Enclosing the natural occupation numbers of trans-urocanic acid

trans-Urocanic acid, C₆H₆N₂O₂, has the SMILES OC(=O)/C=C/c1c[nH]cn1, whose order numbers its heavy atoms. It is held planar, with these (y, z) in Å: O1 (1.07, 3.80), C2 (0.01, 2.95), O3 (−1.14, 3.36), C4 (0.44, 1.55), C5 (−0.48, 0.56), C6 (−0.18, −0.85), C7 (−1.09, −1.90), N8 (−0.33, −3.04), C9 (0.99, −2.66), N10 (1.11, −1.36), H on O1 (0.69, 4.70). The other hydrogens lie on the outer bisectors, with C–H = 1.09 Å and N–H = 1.01 Å. Ĥ is the Coulomb Hamiltonian of 8 of its 12 valence π electrons (64 electrons in all are frozen) in 8 orbitals: π₃² π₄² π₅² π₆² of Hartree–Fock (RHF) in 6-31G, and the 4 virtual π combinations closest to the STO-3G space. Its rounded integrals define a finite-basis problem, not the continuum one. Energies are in mEh, with totals counted from E(RHF) = −489.098 Eh. The Fock levels are π₃ −476 (43% on O1), π₄ −447 (26% on N8), π₅ −392 (33% on N10), π₆ −313 (27% on C4), π₇ 144 (28% on C5), π₈ 244 (41% on C9), π₉ 298 (30% on C2) and π₁₀ 403 (27% on C5). Percentages are uncertified weights of orbitals on atoms and, below, of vectors in excitations i → a of the RHF determinant (only the largest are listed).

ψ is the lowest of 1764 ¹A′ states (in Cs), and n₁ ≥ … ≥ n₈ are the eigenvalues of its spin-summed one-electron density matrix. Given sharp floors L under its energy and β under the next level, bound them from the energies E and occupations of trial states φ: configuration interaction truncated by excitation rank. Bounds are rounded outwards. Widths are taken from the printed bounds; other table entries, intermediate steps and diagnostics use unrounded values.

As an exception, sums of occupations come from their rounded bounds. The margin (±) from Weyl's inequality is rounded up.

The second ¹A′ level (44% π₆ → π₇), rounded down, is β = 217. A verified Cholesky factorization of Ĥ − β plus a rank-one term proves that only ψ lies below it (this step needs the whole matrix, and is not timed below). A converged Temple bound gives L ≈ −73.245. By Eckart, the angle between φ and ψ has sin²θ ≤ (E − L)/(β − L). Half of any orbital's occupation is a probability, sin²α, and no measurement separates two states by more than their angle, so α moves by at most θ. By min–max this holds for each n_k.

CISD lies 4.6397 above L, so θ ≤ arcsin √(4.6397/290.245) ≈ 0.1268. Its n₅ = 0.0672 has α = 0.1844, so ψ's lies between 2 sin²(0.1844 − θ) and 2 sin²(0.1844 + θ), in [0.006, 0.188]. Its n₄ = 1.9353 has α = 1.3900, so ψ's lies between 2 sin²(1.3900 − θ) and 2 sin²(1.3900 + θ), in [1.816, 1.995]. Weyl's inequality with the trace distance gives only n₅ = 0.0672 ± 0.253, which does not even prove it positive. The last column divides by the uncertified true n₅ = 0.0810.
φ | dimension | ms to find φ | E − L | θ ≤ | true θ (uncertified) | n₄ of φ | of ψ | n₅ of φ | of ψ | width/n₅
RHF | 1 | <0.1 | 73.2 | 0.527 | 0.31 | 2 | [1.495, 2] | 0 | [0, 0.505] | 6.2
CISD | 153 | 3 | 4.64 | 0.127 | 0.061 | 1.9353 | [1.816, 1.995] | 0.0672 | [0.006, 0.188] | 2.2
CISDT | 569 | 36 | 4.08 | 0.119 | 0.055 | 1.9335 | [1.822, 1.992] | 0.0690 | [0.009, 0.182] | 2.1
CISDTQ | 1195 | 250 | 0.112 | 0.0197 | 0.0071 | 1.9225 | [1.906, 1.937] | 0.0805 | [0.065, 0.097] | 0.40
CISDTQ5 | 1611 | 520 | 0.0801 | 0.0167 | 0.0059 | 1.9223 | [1.908, 1.935] | 0.0807 | [0.068, 0.095] | 0.33
CISDTQ56 | 1747 | 640 | 0.000802 | 0.00167 | 0.00050 | 1.9220 | [1.9207, 1.9234] | 0.0810 | [0.0796, 0.0824] | 0.035

With CISDTQ56's θ ≤ 0.00167:
occupation | φ's natural orbital | in φ | α | in ψ
n₁ | 98% π₃ | 1.9739 | 1.4564 | [1.9731, 1.9747]
n₂ | 86% π₄ | 1.9698 | 1.4476 | [1.9689, 1.9706]
n₃ | 80% π₅ | 1.9495 | 1.4112 | [1.9484, 1.9506]
n₄ | 76% π₆ | 1.9220 | 1.3720 | [1.9207, 1.9234]
n₅ | 86% π₇ | 0.0810 | 0.2026 | [0.0796, 0.0824]
n₆ | 96% π₈ | 0.0458 | 0.1519 | [0.0448, 0.0469]
n₇ | 58% π₉ | 0.0324 | 0.1277 | [0.0315, 0.0333]
n₈ | 47% π₁₀ | 0.0255 | 0.1133 | [0.0248, 0.0263]

The weak occupations, from n₅ on, add up to [0.1807, 0.1889], while 8 less the others gives [0.1807, 0.1889]. Between 0.02 and 1.98, a common rule for choosing active orbitals, lie n₁ to n₈, and provably no others. Lowering L by 0.1 would widen n₅ to [0.066, 0.097], by 1 to [0.041, 0.134] and by 10 to [0.0007, 0.2837].